Beyond T2 with three-electron density matrices: SH⁻, (6e, 6o)

The bond length is set to 1.36 Å. H is the Coulomb Hamiltonian of 6 electrons in the 6 natural orbitals of a ¹A₁ CASSCF/def2-SVP solution, with 6 inner orbitals (4 a₁, 1 b₁, 1 b₂) kept full. This finite model is defined by its integrals in double precision, and its lower bounds say nothing about the continuum.

Orbitals (C2v labels; main atomic weights; outer means beyond the valence shells):
1 (b₁), 2 (b₂): S 3pπ
3 (a₁): σ; S 3p 56%, H 1s 37%
4 (a₁): σ*; S 3p 41%, H 1s 40%, non-valence 12%
5 (a₁), 6 (a₂): outer S dδ

The determinant Φ with occupations |222000⟩ lies at −397.9683 hartree. E is H's lowest singlet eigenvalue, in millihartree (mEh) from there, and −E will be called the correlation energy. How much of the gap that the two-electron conditions leave do the four three-electron conditions close, and which of them matter?

Energy bounds are rounded outwards (lower ones down, upper ones up). The gaps and percentages that follow come from the printed numbers, and are rounded up where marked ≤.

⟨H⟩ is linear in the one- and two-electron density matrices (the moments), so its minimum under conditions that every state obeys is a lower bound, here certified in interval arithmetic. The minimizing moments are called the optimum. With annihilators a, occupations n = a†a and their total N, ⟨B†B⟩ ≥ 0 for any linear combination B of monomials aa (D), a†a† (Q) or a†a (G). For aaa (T1) or a†aa (T2), the three-electron terms cancel in ⟨B†B + BB†⟩ ≥ 0. The moments are spin-invariant, and obey the sum rules ⟨X(N − 6)⟩ = ⟨XS_z⟩ = 0 for X = 1 or a†a.

Full CI (55 ¹A₁ functions) gives a state Ψ with the leading weights |222000⟩ 0.974, |220200⟩ 0.011, |112011⟩ 0.0040, |112101⟩ 0.0018, |202020⟩ 0.0013, |022020⟩ 0.0013. Ψ proves E ≤ −41.7405 and is numerically exact, so a lower bound's gap to that is its own slack. With two-electron moments alone:
conditions | E ≥ | gap | gap over −E | seconds
DQG | −45.86 | 4.1195 | 9.9% | 0.09
DQG+T1 | −42.294 | 0.5535 | 1.3% | 0.1
DQG+T1+T2 | −41.7823 | 0.0418 | 0.10% | 0.4

T1 and T2 each ask only that a sum of two squares be positive. With three-electron moments as further unknowns, each square can be held positive alone: ⟨B†B⟩ ≥ 0 for B of type aaa (D3) and a†a†a† (Q3), which add up to T1, and a†aa (E3) and a†a†a (F3), which add up to T2. The sum rules, now also with X = a†a†aa, tie the 20 electron triples to the 15 pairs. The unknowns grow from 120 to 835, and the new conditions are matrices of these sizes, by spatial symmetry.
operators | a₁ | a₂ | b₁ | b₂
D3, Q3, spin 1/2 | 19 | 17 | 17 | 17
D3, Q3, spin 3/2 | 2 | 6 | 6 | 6
E3, F3, spin 1/2 | 60 | 52 | 52 | 52
E3, F3, spin 3/2 | 21 | 23 | 23 | 23

Each line below adds some of them to DQG+T1+T2. An eigenvalue is the least value of a condition's mean square over B with coefficients of norm 1, and the last column has those below −10⁻⁵ of the conditions left out, at the optimum found. That optimum is uncertified. Its three-electron moments do not enter ⟨H⟩ and need not be unique, so one violated inequality can sometimes be mended at no cost, even where the whole condition cannot.
added | E ≥ | gap over −E | share of the DQG+T1+T2 gap closed | seconds | eigenvalues
D3 and Q3 | −41.7822 | 0.10% | 0.2% | 1.4 | E3 −0.00049, F3 −0.00050
E3 | −41.7429 | 0.0057% | 94% | 1.9 | F3 −0.00002
F3 | −41.7443 | 0.0091% | 91% | 1.7 | D3 −0.00002, E3 −0.00003
E3 and F3 | −41.7407 | ≤ 0.00048% | 99.5% | 2.4 | –
all four | −41.7407 | ≤ 0.00048% | 99.5% | 2.5 | –

With D3 and Q3, the optimum violates F3, for example on orbitals 1, 2 [S 3pπ], 3 [σ] and 5, 6 [outer S dδ]. Take B₁ = a†₁↑a†₂↑a₆↓ and B₂ = a†₃↑a†₅↑a₃↓.
rounded mean of | Ψ | optimum
B₁†B₁ = (1−n₁↑)(1−n₂↑)n₆↓ = n₆↓ − n₁↑n₆↓ − n₂↑n₆↓ + n₁↑n₂↑n₆↓ | 0.00004 | 0.00007
B₂†B₂ = (1−n₃↑)n₃↓(1−n₅↑) | 0.00000 | 0.00002
B₁†B₂ = a†₆↓a₂↑a₁↑a†₃↑a†₅↑a₃↓ = a†₃↑a†₅↑a†₆↓a₃↓a₂↑a₁↑ | 0.00000 | 0.00010
In the last column the cross term's size exceeds the Cauchy–Schwarz limit √(0.00007×0.00002) = 0.00004. For B = B₁ − B₂, ⟨B†B⟩ = 0.00007 + 0.00002 − 2×0.00010 = −0.00011, against 0.00004 in Ψ. T2 lets this pass, because the optimum's ⟨BB†⟩ is about 0.99, which makes up for it. Imposing this 2×2 block alone gains next to nothing.

The optima can be compared with Ψ. In this selection, n with no arrow counts both spins.
rounded mean of | Ψ | all four | DQG+T1+T2 | DQG
n₁, n₂ | 1.985 | 1.985 | 1.985 | 1.984
n₃ | 1.977 | 1.977 | 1.977 | 1.976
n₄ | 0.030 | 0.030 | 0.030 | 0.027
n₅, n₆ | 0.011 | 0.011 | 0.011 | 0.014
a†₄↑a†₄↓a₃↓a₃↑ | −0.106 | −0.106 | −0.106 | −0.108
a†₅↑a†₅↓a₁↓a₁↑ | −0.037 | −0.037 | −0.037 | −0.041
a†₄↑a†₄↓a₁↓a₁↑ | −0.027 | −0.027 | −0.027 | −0.027

So −41.7407 ≤ E ≤ −41.7405. The three-electron conditions close the gap to 0.0002 mEh, for 6.3 times the run time.